Raising a lower bound with many small moment matrices: 4 electrons in 3 orbitals of formaldonitrone with its H4–C–N–O dihedral at 80°

Formaldonitrone (CH₃NO, SMILES C=[NH+][O-]), turned about its C–N bond so that the dihedral H4–C–N–O is 80° (from 0°). Bond lengths in Å: C–N 1.29; N–O 1.25. We keep 4 electrons in 3 delocalized RHF/6-31G* orbitals, named by their main parts, and freeze the other 20. Filled in the mean field: 1 = p(N) + p(O), 2 = p(C) − p(O). Empty: 3 = p(C) − p(N) + p(O).

Let a_p and b_p remove an up and a down electron from orbital p, and E_pq = a_p†a_q + b_p†b_q. Then H = Σ h_pq E_pq + ½ Σ (pq|rs) (E_pq E_rs − δ_qr E_ps) is defined by these rounded integrals, with h_pq = h_qp and (pq|rs) = (qp|rs) = (rs|pq). Any others are set to zero. That can drop small repulsion integrals, apart from their mean field, which we add to h. With that and the rounding, this H is only a model of the active space. Energies are in millihartree.
h11 = −1856, h22 = −1462, h33 = −1365, h12 = 35, h13 = 88, h23 = 133
(11|11) = 531, (11|22) = 397, (11|33) = 481, (22|22) = 420, (22|33) = 425, (33|33) = 497
(12|12) = 93, (13|13) = 117, (23|23) = 132
(11|12) = −35, (11|13) = −50, (11|23) = −105, (22|13) = 21, (22|23) = 9, (33|12) = 12, (33|13) = −47, (33|23) = −30
(12|13) = −67, (12|23) = 80

E₀ is the lowest energy of this finite-basis H for 4 electrons with total spin 0. ⟨H⟩ is linear in the moments γ_pq = ⟨E_pq⟩ and Γ(pq|rs) = ⟨E_pq E_rs⟩ − δ_qr γ_ps, the spin-free one- and two-electron reduced density matrices (RDMs). As H is real, we can take the state to be real, with γ_pq = γ_qp and Γ(pq|rs) = Γ(rs|pq) = Γ(qp|sr). Minimizing ⟨H⟩ over all values of the moments that meet a chosen set of necessary conditions is a semidefinite program, and gives a lower bound (the variational 2-RDM method, or bootstrap).

Our operators are the excitations E_pq, the triplet excitations M_pq = √6 b_p†a_q, the singlet pairs S_pq = b_q a_p + b_p a_q, the triplet pairs T_pq = √6 a_q a_p, the hole pairs S† and T†, and c_p = √2 a_p and c†. The square roots only clear fractions. Averaging a state over all directions of its spin leaves γ and Γ unchanged, so we always do so, for trial states too. Then γ and Γ determine the averages of our operators' products. Normal ordering gives
⟨E_pq†E_rs⟩ = δ_pr γ_qs + Γ(qp|rs)
⟨M_pq†M_rs⟩ = 3δ_pr γ_qs − Γ(qp|rs) − 2Γ(qs|rp)
⟨S_pq†S_rs⟩ = Γ(pr|qs) + Γ(ps|qr)
For holes, add 2δ_pq w_rs + 2δ_rs w_pq − δ_ps w_rq − δ_rq w_ps to each Γ(pq|rs), where w = δ − γ.

The N-representability conditions that we impose are:
- Sum rules, two for the number of electrons and one for the total spin: R = Σ γ_pp − 4, R_pq = Σ_r Γ(pq|rr) − 3γ_pq and V_pq = Σ_r Γ(pr|rq) are zero.
- Box bounds: 0 ≤ γ_pp ≤ 2, 0 ≤ Γ(pp|qq) ≤ 4, and any other γ is within ±1 and Γ within ±2.
- ⟨A†A⟩ ≥ 0 for each single operator A above.
- The square O†O has ⟨O†O⟩ ≥ 0 for every real combination O of the operators in a chosen basis, so that their moment matrix ⟨A†B⟩ is positive semidefinite. It has a block for each type of operator, and the constant 1 counts as type E. Complete blocks give the P (S, T), Q (S†, T†) and G (E, M) conditions. With only two holes, Q alone would already be exact.

This H is small enough to diagonalize, so we do that first. To make a trial state, we take the main kets of the exact lowest state, and optimize and round their amplitudes. This trial state, which we don't normalize, gives an upper bound. In its kets, pq creates the singlet pair a_p†b_q† + a_q†b_p†, and pp creates a_p†b_p†.
ψ = 100|11 22⟩ − 21|11 33⟩ − 9|22 33⟩ − 3|13 22⟩
Its energy is U ≈ −4322.210, and its correlation energy, counted from its first ket, is 39. The orbitals hold 1.98, 1.92 and 0.10 electrons. By the gap we mean U minus the lower bound, and by a gain or loss a rise or fall of the lower bound. We also solve with complete blocks beforehand, and use that bound and E₀ to judge our progress and decide when to stop.

We start with an empty basis. The bound is then −7117.

Small matrices are cheaper than large ones, so instead of enlarging that basis we now choose small sets of operators of one type, and require each set's own moment matrix to be positive semidefinite. Sets may overlap. A step can start a new set, extend one, or merge two, and its cost is the number of new entries below the diagonal. At each step we look for moves that would rule out the current minimizer, and shortlist them by cheap estimates that use ψ. We try each candidate by solving again, and keep the one that gains most for its cost. Those that we show or work through are picked afterwards: the best of each sort of move, and a random sample of the others. Choices are made before rounding, and ties or very near ties are broken arbitrarily. Gains, losses and computed bounds follow from the rounded gaps, so a very small gain or loss shows as zero. Moments, matrix entries, weights and other diagnostics are each rounded from unrounded values, so they can disagree in the last digits, or show as zero when small. Numbers are computed in floating point unless they are called proved. Proved bounds are rounded outwards, and the windows between them come from the printed numbers, as do percentages. By the minimizer we mean the optimal moments, taken near their analytic centre if they aren't unique.

Steps 1 to 5, showing only what we keep:
step | gap | choice | cost | gain
1 | 2795 | start {M13, M22} | 1 | 592
2 | 2203 | start {M11, M23} | 1 | 566
3 | 1637 | start {M12, M23} | 1 | 320
4 | 1317 | start {M13, M21} | 1 | 268
5 | 1049 | start {S11†, S33†} | 1 | 207

The dual solution is a certificate: it writes ⟨H⟩ as the bound plus nonnegative terms, such as weighted squares. A term's slack is its value in ψ, so the slacks add up to the gap and show where the bound, or ψ, falls short. In a tight certificate, an operator's square can therefore have a large weight only if the operator nearly annihilates ψ. A certificate's split into squares isn't unique, so squares that we quote in different places can come from different splits.

Step 6. The gap is 842. We try 22 candidates, and show 8.
Slack in each block or other part of the certificate, leaving out any that rounds to zero: box bounds 805, M 27, S† 10.
The minimizer has Γ(23|33) = 2 (0.00 in ψ; coefficient −60 in ⟨H⟩, counting every term with this moment), γ33 = 0.32, Γ(23|32) = −0.17 and Γ(33|33) = 0.32. For O = E23 − 0.9 E33,
⟨O†O⟩ = [γ33 + Γ(23|32)] + 0.81[γ33 + Γ(33|33)] − 1.8Γ(23|33) = 0.15 + 0.52 − 3.60 = −2.93, against 0.25 in ψ.
candidate | a violated O | ⟨O†O⟩ | in ψ | cost | gain
merge {M11, M23} and {M12, M23} | M11 + M12 | −16 | 0.1 | 1 | 179
add S22† to {S11†, S33†} | S11† + S22† | −7.7 | 0.34 | 2 | 394
start {E23, E33} | E23 − 0.9 E33 | −2.9 | 0.25 | 1 | 52
start {M12, M21} | M12 − M21 | −12 | 0.5 | 1 | 175
start {M12, M22} | M12 − M22 | −12 | 0.1 | 1 | 44
start {M22, M23} | M22 − M23 | −12 | 0.3 | 1 | 156
start {S23, S33} | S23 − 0.9 S33 | −6.5 | 0.18 | 1 | 129
start {S22†, S33†} | S22† + 0.7 S33† | −3.8 | 0.91 | 1 | 193
We add S22† to {S11†, S33†}.

Step 7. The gap is 448. We try 21 candidates, and show 8.
Slack by part: box bounds 405, M 20, S† 23.
The minimizer has Γ(23|33) = 2 (0.00 in ψ; coefficient −60 in ⟨H⟩), γ33 = 0.54, Γ(22|33) = 0.36, Γ(23|32) = −0.18 and Γ(33|33) = 0.54. For O = M33 + 0.9 M23,
⟨O†O⟩ = [3γ33 − 3Γ(33|33)] + 0.81[3γ33 − 2Γ(22|33) − Γ(23|32)] − 5.4Γ(23|33) = 0.00 + 0.87 − 10.80 = −9.93, against 0.2 in ψ.
candidate | a violated O | ⟨O†O⟩ | in ψ | cost | gain
merge {M11, M23} and {M12, M23} | M11 + M12 | −15 | 0.1 | 1 | 180
add M33 to {M12, M23} | M33 + 0.9 M23 | −10 | 0.2 | 2 | 202
start {M11, M12} | M11 + M12 | −15 | 0.1 | 1 | 180
start {M11, M13} | M11 + M13 | −12 | 0.1 | 1 | 12
start {M12, M22} | M12 − M22 | −11 | 0.1 | 1 | 44
start {S23, S33} | S23 − 0.9 S33 | −6.1 | 0.18 | 1 | 134
start {S11†, S12†} | S11† − S12† | −10 | <0.1 | 1 | 180
start {S12†, S22†} | S12† + 0.9 S22† | −4.2 | 0.14 | 1 | 40
We merge {M11, M23} and {M12, M23}.

Step 8. The gap is 268.4. We try 18 candidates, and show 6.
Terms with most slack, taking at most one from each block: 78(2 − Γ(23|33)) has 156; 24(2 + Γ(12|33)) has 48.
candidate | a violated O | ⟨O†O⟩ | in ψ | cost | gain
add M23 to {M13, M22} | M22 − 0.9 M23 | −11 | 0.2 | 2 | 172.1
start {E21, E33} | E21 + 0.8 E33 | −1.9 | 0.21 | 1 | 23.3
start {E23, E33} | E23 − 0.8 E33 | −2.0 | 0.21 | 1 | 60.2
start {M23, M33} | M33 + 0.9 M23 | −10 | 0.2 | 1 | 151.1
start {S11†, S23†} | S23† − 0.8 S11† | −0.67 | 0.020 | 1 | 24.1
start {S22†, S23†} | S23† + 0.9 S22† | −7.6 | 0.14 | 1 | 167.8
We start {S22†, S23†}.

Step 9. The gap is 100.6. We try 22 candidates, and show 5.
Terms with most slack: 24(2 + Γ(12|33)) has 48; the square of S11† + 0.94 S22† + 0.59 S33† with weight 54 has 19.
candidate | a violated O | ⟨O†O⟩ | in ψ | cost | gain
merge {M13, M22} and {M13, M21} | M22 + 0.9 M21 | −6.8 | 0.20 | 1 | 18.7
add M13 to {M11, M12, M23} | M11 + M13 | −12 | 0.1 | 3 | 42.5
start {E12, E33} | E12 + 0.8 E33 | −2.4 | 0.14 | 1 | 35.4
start {M11, M13} | M11 + M13 | −12 | 0.1 | 1 | 12.0
start {S12†, S13†} | S13† − 0.8 S12† | −0.34 | 0.003 | 1 | 16.3
We start {E12, E33}.

Step 10. The gap is 65.2. We try 19 candidates, and show 7.
Slack by part: box bounds 14, E 2, M 20, S† 29.
The minimizer has Γ(12|13) = 0.25 (0.00 in ψ; coefficient −134 in ⟨H⟩), γ33 = 0.60 (0.10 in ψ), Γ(11|11) = 1.67 (1.98 in ψ), γ11 = 1.78, γ22 = 1.62, Γ(22|33) = 0.46 and Γ(23|32) = −0.21. For O = S23† − 0.8 S11†,
⟨O†O⟩ = [2 − γ22 − γ33 + Γ(22|33) + Γ(23|32)] + 0.64[4 − 4γ11 + 2Γ(11|11)] − 3.2Γ(12|13) = 0.03 + 0.14 − 0.80 = −0.63, against 0.020 in ψ.
candidate | a violated O | ⟨O†O⟩ | in ψ | cost | gain
add M11 to {M13, M22} | M11 + M13 | −12 | 0.1 | 2 | 12.1
add M33 to {M13, M22} | M33 − 0.9 M13 | −10 | 0.1 | 2 | 12.1
add M11 to {M13, M21} | M11 + M13 | −12 | 0.1 | 2 | 12.1
add S11† to {S22†, S23†} | S23† − 0.8 S11† | −0.63 | 0.020 | 2 | 26.4
start {M11, M13} | M11 + M13 | −12 | 0.1 | 1 | 12.1
start {S13, S33} | S13 + 0.9 S33 | −5.9 | 0.27 | 1 | 10.0
start {S12†, S13†} | S13† − 0.8 S12† | −0.51 | 0.003 | 1 | 24.3
We start {S12†, S13†}.

Step 11. The gap is 40.9. We try 18 candidates, and show 6.
Terms with most slack: 6.0(2 + Γ(13|33)) has 12; the square of S11† + 0.76 S22† + 0.45 S33† with weight 76 has 12.
The minimizer has Γ(11|13) = 1.62 (−0.06 in ψ; coefficient −100 in ⟨H⟩), γ11 = 1.92, γ13 = −0.42, γ33 = 0.27, Γ(11|11) = 1.92, Γ(11|33) = 0.36 and Γ(13|31) = −0.18. For O = M11 + M13,
⟨O†O⟩ = [3γ11 − 3Γ(11|11)] + [3γ33 − 2Γ(11|33) − Γ(13|31)] + 2[3γ13 − 3Γ(11|13)] = 0.00 + 0.27 − 12.24 = −11.97, against 0.1 in ψ.
candidate | a violated O | ⟨O†O⟩ | in ψ | cost | gain
add M11 to {M13, M22} | M11 + M13 | −12 | 0.1 | 2 | 12.3
add M11 to {M13, M21} | M11 + M13 | −12 | 0.1 | 2 | 12.3
add M33 to {M13, M21} | M13 − M33 | −12 | 0.1 | 2 | 11.7
add S13† to {S11†, S22†, S33†} | S11† − S13† | −8.0 | 0.05 | 3 | 24.5
start {E13, E31, E33} | E33 + 0.8 E13 + 0.6 E31 | −5.3 | 0.68 | 3 | 10.9
start {S11†, S13†} | S11† − S13† | −8.0 | 0.05 | 1 | 12.3
We start {S11†, S13†}.

Step 12. The gap is 28.63. We try 21 candidates, and show 6.
Terms with most slack: the square of S11† + 0.76 S22† + 0.45 S33† with weight 76 has 12; the square of M13 + 0.68 M21 with weight 33 has 5; the square of M12 − 0.73 M23 + 0.32 M11 with weight 37 has 5.
The minimizer has Γ(12|13) = 0.123 (0.00 in ψ; coefficient −134 in ⟨H⟩), γ33 = 0.26 (0.10 in ψ), γ11 = 1.916, γ22 = 1.82, Γ(11|11) = 1.92, Γ(22|33) = 0.19 and Γ(23|32) = −0.06. For O = S23† − 0.8 S11†,
⟨O†O⟩ = [2 − γ22 − γ33 + Γ(22|33) + Γ(23|32)] + 0.64[4 − 4γ11 + 2Γ(11|11)] − 3.2Γ(12|13) = 0.05 + 0.11 − 0.39 = −0.23, against 0.020 in ψ.
candidate | a violated O | ⟨O†O⟩ | in ψ | cost | gain
merge {S11†, S22†, S33†} and {S22†, S23†} | S23† + 0.4 S33† | −0.91 | 0.61 | 2 | 17.10
add E23 to {E12, E33} | E12 + 0.4 E23 + 0.3 E33 | −0.040 | 0.039 | 2 | 1.71
add S11† to {S22†, S23†} | S23† − 0.8 S11† | −0.23 | 0.020 | 2 | 15.28
start {M22, M32} | M22 + 0.4 M32 | −1.4 | 0.91 | 1 | 1.49
start {S13†, S22†} | S13† + 0.5 S22† | −0.15 | 0.021 | 1 | 12.03
start {T12, T13} | T13 − 0.5 T12 | −1.2 | 1.7 | 1 | 0.88
We start {S13†, S22†}.

Step 13. The gap is 16.60. We try 19 candidates, and show 8.
Terms with most slack: the square of M13 + 0.63 M21 with weight 35 has 5.2; the square of S11† + 0.61 S22† + 0.33 S33† with weight 111 has 4.9.
candidate | a violated O | ⟨O†O⟩ | in ψ | cost | gain
merge {S11†, S22†, S33†} and {S22†, S23†} | S23† + 0.4 S33† | −0.94 | 0.61 | 2 | 12.72
add M12 to {M13, M21} | M13 + 0.9 M12 + 0.9 M21 | −0.23 | 0.12 | 2 | 5.80
add S11† to {S22†, S23†} | S23† − 0.8 S11† | −0.18 | 0.020 | 2 | 10.71
start {1, E23} | E23 − 0.7 | −0.76 | 0.57 | 1 | 1.22
start {S12, S13} | S13 − 0.5 S12 | −0.41 | 0.56 | 1 | 0.98
start {S11†, S23†} | S23† − 0.8 S11† | −0.18 | 0.020 | 1 | 6.52
start {S12†, S23†} | S12† + 0.8 S23† | −0.071 | 0 | 1 | 4.54
start {T12, T13} | T13 − 0.5 T12 | −1.2 | 1.7 | 1 | 1.00
We start {S11†, S23†}.

Step 14. The gap is 10.08. We try 19 candidates, and show 8.
candidate | a violated O | ⟨O†O⟩ | in ψ | cost | gain
merge {S11†, S22†, S33†} and {S11†, S23†} | S23† + 0.4 S33† | −0.92 | 0.61 | 2 | 6.20
merge {S22†, S23†} and {S11†, S23†} | S23† − 0.9 S11† + 0.7 S22† | −0.17 | 0.017 | 1 | 4.19
add S33† to {S22†, S23†} | S23† + 0.4 S33† | −0.92 | 0.61 | 2 | 2.27
start {E21, E31} | E21 + 0.5 E31 | −0.42 | 0.56 | 1 | 1.08
start {M22, M32, M33} | M22 − M33 + 0.8 M32 | −5.5 | 3.7 | 3 | 1.55
start {S12†, S23†} | S12† + 0.7 S23† | −0.058 | 0 | 1 | 4.33
start {T12, T13} | T13 − 0.5 T12 | −1.3 | 1.7 | 1 | 1.08
start {c2†, c3†} | c2† + 0.5 c3† | −0.43 | 0.56 | 1 | 1.08
We start {S12†, S23†}.

Step 15. The gap is 5.75. We try 19 candidates, and show 7.
Slack by part: box bounds 2.0, E 1.4, M 0.4, S† 2.0.
Terms with most slack: 1.0(2 − Γ(11|23)) has 2.0; the square of E12 + 0.34 E33 with weight 35 has 1.4.
candidate | a violated O | ⟨O†O⟩ | in ψ | cost | gain
merge {S11†, S22†, S33†} and {S22†, S23†} | S23† + 0.4 S33† | −1.0 | 0.61 | 2 | 3.47
merge {S11†, S22†, S33†} and {S11†, S23†} | S23† + 0.4 S33† | −1.0 | 0.61 | 2 | 3.47
add M31 to {M13, M21} | M21 + 0.5 M31 | −1.3 | 1.7 | 2 | 1.67
add S33† to {S22†, S23†} | S23† + 0.4 S33† | −1.0 | 0.61 | 2 | 2.14
start {S22, S23} | S23 − 0.4 S22 | −0.92 | 0.63 | 1 | 1.59
start {S23†, S33†} | S23† + 0.4 S33† | −1.0 | 0.61 | 1 | 1.79
start {c2†, c3†} | c2† + 0.4 c3† | −0.40 | 0.39 | 1 | 1.13
We start {S23†, S33†}.

Step 16. The gap is 3.96. We try 25 candidates, and show 5.
Terms with most slack: the square of E12 + 0.34 E33 with weight 35 has 1.4; the square of S23† + 0.22 S22† with weight 91 has 0.7.
candidate | a violated O | ⟨O†O⟩ | in ψ | cost | gain
merge {S22†, S23†} and {S11†, S23†} | S23† − 0.9 S11† + 0.6 S22† | −0.074 | 0.0077 | 1 | 1.62
add S11† to {S22†, S23†} | S23† − 0.9 S11† + 0.6 S22† | −0.074 | 0.0077 | 2 | 1.62
add S13† to {S22†, S23†} | S13† + S23† | −0.14 | 0.003 | 2 | 0.00
add S11† to {S12†, S23†} | S12† + 0.7 S23† − 0.6 S11† | −0.025 | 0.011 | 2 | 0.84
start {S11†, S12†} | S12† − 0.4 S11† | −0.0075 | 0.0049 | 1 | 0.37
We merge {S22†, S23†} and {S11†, S23†}.

Steps 17 to 19, showing only what we keep:
step | gap | choice | cost | gain
17 | 2.342 | merge {S12†, S13†} and {S11†, S13†} | 1 | 0.378
18 | 1.964 | start {M12, M21, M22} | 3 | 0.935
19 | 1.029 | merge {S13†, S22†} and {S11†, S12†, S13†} | 2 | 0.761

We stop here, because the gap meets our target of 0.502. We did try 18 more candidates, which would have gained up to 0.074, but we leave them out. We end with 10 sets and 23 entries, for which the bound is −4322.478 and the gap is 0.268:
set | loss if removed
E12, E33 | 0.000
M13, M22 | 0.000
M13, M21 | 0.000
M11, M12, M23 | 0.000
M12, M21, M22 | 1.397
S11†, S22†, S33† | 459
S12†, S23† | 1.490
S23†, S33† | 1.949
S11†, S22†, S23† | 94.8
S11†, S12†, S13†, S22† | 26.81
Merging all the sets of each type would take 31 entries and leave a gap of 0.194.

Completing every block, which gives all of P, Q and G, would leave a gap of 0.194. Adding the T1 and T2 conditions as well, ⟨O†O + OO†⟩ ≥ 0 for every cubic O, would leave 0.194.

For a proof in whole numbers, we take the conditions that we chose, and leave out operators or split blocks wherever that loses little. We then search for whole numbers near their sum-of-squares certificate for 40⟨H⟩, by lattice reduction and simulated annealing, having found nothing good enough for 20⟨H⟩. Each Gram matrix Z below is given by its lower triangle. It is positive semidefinite, since in Gaussian elimination every pivot is positive, and so Σ Z_AB ⟨A†B⟩ ≥ 0.

M22: 432
M12: −160 142
M21: −34 46 18
Pivots: 432, 83, 1.8

S11†: 5519
S22†: 3014 4803
S33†: 1170 1320 395
Pivots: 5519, 3157, 0.05

S12†: 3778
S23†: 2960 2740
Pivots: 3778, 421

S23†: 1390
S33†: 20 1
Pivots: 1390, 0.71

S23†: 3547
S11†: −1340 2505
S22†: 800 −1190 575
Pivots: 3547, 1999, 0.25

S13†: 12063
S12†: −2820 12050
S11†: −60 −940 1963
S22†: 1600 −531 −825 581
Pivots: 12063, 11391, 1883, 0.56

Sum rules: −9084 R − 887 R11 + 960 R12 − 4240 R13 + 1259 R22 − 2760 R23 + 8064 R33 − 8467 V11 + 480 V13 − 3481 V22 + 280 V23 + 1084 V33
Subtract the averages of all these from 40⟨H⟩. For example, these coefficients of 40⟨H⟩ split as follows:
γ13: 7040 = −5680 (S†) + 12720 (sum rules)
Γ(12|21): 3720 = −160 (M) + 15828 (S†) − 11948 (sum rules)
Γ(12|23): 6400 = 5920 (S†) + 480 (sum rules)
Γ(13|13): 4680 = 4680 (S†)
Γ(13|31): 4680 = 12063 (S†) − 7383 (sum rules)
Γ(23|23): 5280 = 5280 (S†)
The remainder is −172840 − 32γ11, which by the box bounds is at least −172904.
So E₀ ≥ −172904/40. The computed bound was −4322.478, so this shorter proof gives up 0.122.

With the trial state, we have proved −4322.600 ≤ E₀ ≤ −4322.209, a window of 0.391, or 1.0% of ψ's correlation energy. Our earlier diagonalization gave E₀ ≈ −4322.404, so the lower bound is off by 0.196 and the upper by 0.195.